Young-diagram inequalities for an SU(4) strip with three sites, four triangles and one square per cell

For each n ∈ ℤ, the sites aₙ, bₙ and cₙ have four states (colours), P swaps two sites, and

H = Σₙ [3 [P(aₙ, bₙ) + P(aₙ, cₙ) + P(bₙ, cₙ) + P(cₙ, aₙ₊₁) + P(cₙ, bₙ₊₁)] + 4 [P(aₙ, aₙ₊₁) + P(bₙ, bₙ₊₁)]].

Bound the ground-state energy per cell, e, in exact rationals.

Bounds are rounded outwards (lower ones down, upper ones up), but values after ≈ are rounded to the nearest. The gap and percentages come from the printed bounds.

Averaged over n, let x = ⟨P(aₙ, bₙ)⟩, y = ⟨P(aₙ, cₙ) + P(bₙ, cₙ) + P(cₙ, aₙ₊₁) + P(cₙ, bₙ₊₁)⟩/4 and z = ⟨P(aₙ, aₙ₊₁) + P(bₙ, bₙ₊₁)⟩/2, so that e = 3x + 12y + 8z. A block here is two groups of sites, with one coupling inside each and one between them. The sum P(A) of all swaps in a group equals Σ(column − row) over the boxes of its Young diagram, which has at most four rows and is written by row lengths. The swaps across are P(A; B) = P(A ∪ B) − P(A) − P(B), and α⊗β → γ gives the diagrams of A, B and A ∪ B. A block's lowest level, averaged over its images under the lattice's symmetries, is a linear inequality on the means, and a linear program combines these.

Single bonds give x ≥ −1, y ≥ −1 and z ≥ −1, so e ≥ −3 − 12 − 8 = −23. Such blocks of three or four gain nothing in x, y and z alone.

Blocks of five sites:
- P(b₁, c₁, a₂; a₁, b₂) is least for [21]⊗[11] → [2111], at −5 − 0 + 1 = −4, so x + y + z ≥ −2 (the last optimum had −3).
- P(a₁, b₁, a₂, b₂; c₁) is least for [211]⊗[1] → [2111], at −5 + 2 = −3, so y ≥ −3/4 (was −1).
- P(a₁, c₁, c₂, a₃; a₂) is least for [211]⊗[1] → [2111], at −5 + 2 = −3, so y + z ≥ −3/2 (was −2).
Then e = 3(x + y + z) + 4y + 5(y + z) ≥ −6 − 3 − 15/2 = −33/2 = −16.5. An optimal point is x = −1/2, y = −3/4, z = −3/4.

Blocks of six sites:
- P(a₁, c₁, b₂, c₂, a₃; a₂) is least for [221]⊗[1] → [2211], at −5 + 2 = −3, tied with [311]⊗[1] → [3111], so x + 2y + 2z ≥ −3 (was −7/2).
Then e = 3(x + 2y + 2z) + 4y + 2(y + z) ≥ −9 − 3 − 3 = −15. An optimal point is x = 0, y = −3/4, z = −3/4.

Bring in the uncoupled p = ⟨P(aₙ, cₙ₊₁) + P(bₙ, cₙ₊₁) + P(cₙ, aₙ₊₂) + P(cₙ, bₙ₊₂)⟩/4, which must cancel in the end:
- 2P(b₁, c₂; b₂) − P(b₁, c₂) is least for [11]⊗[1] → [111], at 2(−3 + 1) − (−1) = −3, tied with [2]⊗[1] → [21], so 2y + 2z − p ≥ −3.
- P(a₁, b₁, a₂, b₂; c₁, c₂) is least for [211]⊗[2] → [2211], at −5 + 2 − 1 = −4, tied with [22]⊗[11] → [2211], [22]⊗[2] → [222] and [31]⊗[11] → [3111], so 3y + p ≥ −2.
Then e = 3(x + 2y + 2z) + y + (2y + 2z − p) + (3y + p) ≥ −9 − 3/4 − 3 − 2 = −59/4 = −14.75. An optimal point is x = −1/4, y = −3/4, z = −5/8, p = 1/4.

Bring in the uncoupled q = ⟨P(aₙ, bₙ₊₁) + P(bₙ, aₙ₊₁)⟩/2, r = ⟨P(cₙ, cₙ₊₁)⟩ and t = ⟨P(aₙ, aₙ₊₂) + P(bₙ, bₙ₊₂)⟩/2, which must cancel in the end:
- 3P(a₁, b₁, c₂; c₁, a₂, b₂) + P(a₁, b₁, c₂) + 3P(c₁, a₂, b₂) is least for [21]⊗[111] → [2211], at 3(−5 − 0 + 3) + 0 + 3×(−3) = −15, tied with [21]⊗[21] → [2211] and [3]⊗[111] → [3111], so 4x + 18y + 6z + 2p + 6q + 3r ≥ −15.
- 3P(a₁, b₂, a₃; c₁, a₂, c₂) + P(a₁, b₂, a₃) + 3P(c₁, a₂, c₂) is least for [21]⊗[111] → [2211], at 3(−5 − 0 + 3) + 0 + 3×(−3) = −15, tied with [21]⊗[21] → [2211] and [3]⊗[111] → [3111], so 3x + 18y + 6z + 6p + 2q + 3r + t ≥ −15.
- 4P(a₁, c₁, c₂, a₃; a₂) − P(a₁, c₁, c₂, a₃) is least for [211]⊗[1] → [2111], at 4(−5 + 2) − (−2) = −10, tied with [31]⊗[1] → [311] and [4]⊗[1] → [41], so 6y + 8z − 2p − r − t ≥ −10.
- 2P(b₁, a₂; c₁) − P(b₁, a₂) is least for [11]⊗[1] → [111], at 2(−3 + 1) − (−1) = −3, tied with [2]⊗[1] → [21], so 4y − q ≥ −3.
- 2P(c₁, c₂; a₂) − P(c₁, c₂) is least for [11]⊗[1] → [111], at 2(−3 + 1) − (−1) = −3, tied with [2]⊗[1] → [21], so 4y − r ≥ −3.
Then e = (459/179)(x + 2y + 2z) + (3/179)(4x + 18y + 6z + 2p + 6q + 3r) + (22/179)(3x + 18y + 6z + 6p + 2q + 3r + t) + (94/179)(2y + 2z − p) + (22/179)(6y + 8z − 2p − r − t) + (62/179)(4y − q) + (53/179)(4y − r) ≥ −1377/179 − 45/179 − 330/179 − 282/179 − 220/179 − 186/179 − 159/179 = −2599/179 ≈ −14.5196. An optimal point is x = −45/179, y = −124/179, z = −122/179, p = 45/179, q = 41/179, r = 41/179, t = −61/179.

All two-group blocks of up to six among seven consecutive sites (ordered a₁, b₁, c₁, a₂, …), with 9 unknowns, stay at −2599/179. The uncoupled p, q, r and t were picked with hindsight, by trying subsets of the means in this program's certificate.

From above, take products of antisymmetrized blocks. A swap is −1 inside one, and between blocks its mean is the chance of equal colours. Periods of 1, 2, 3 and 4 cells were searched.
- Single sites, repeated every two cells: give colour 1 to a₁, b₂, colour 2 to b₁, a₂ and colour 3 to c₁, c₂. Then x = 0, y = 0 and z = 0, so e ≤ 0.
- Pairs, repeated every three cells: antisymmetrize a₁a₂ in colours {1, 2}, b₁c₁ in colours {3, 4}, b₂b₃ in colours {1, 2} and c₂a₃ in colours {3, 4}; give colour 1 to c₃. Then x = (2×0 + 1/2)/3 = 1/6, y = (−2×1 + 8×0 + 2×1/2)/12 = −1/12 and z = (−2×1 + 4×0)/6 = −1/3, so e ≤ −19/6 ≈ −3.1667.
- Up to four sites, repeated every four cells: antisymmetrize a₁b₁c₁a₂ in a singlet, b₂c₂a₃b₃ in a singlet and c₃a₄b₄c₄ in a singlet. Then x = (−3×1 + 1/4)/4 = −11/16, y = (−10×1 + 6×1/4)/16 = −17/32 and z = (−2×1 + 6×1/4)/8 = −1/16, so e ≤ −143/16 = −8.9375.

Numerically, weighted clusters of 8 sites certify e ≥ −13.587 (1 s for the best cluster tried), and a matrix-product state of bond dimension 32 certifies e ≤ −10.962 (18 s). The gap between the rational bounds −2599/179 and −143/16 is 5.58, about 33% of the best upper bound's depth below the infinite-temperature energy of 5.75.

The matrix-product state has x = −0.318, y = −0.568, z = −0.400, p = 0.251, q = 0.235, r = 0.081 and t = 0.171 (uncertified).

With coupling J on the z bonds, e = 3x + 12y + 2Jz. Leaving out the uncoupled pairs, the inequalities above give:

J | optimal x, y, z | e ≥
0 to 3 | −1, −3/4, −1/4 | −12 − (1/2)J
3 to 6 | 0, −3/4, −3/4 | −9 − (3/2)J
6 to 12 | 0, −1/2, −1 | −6 − 2J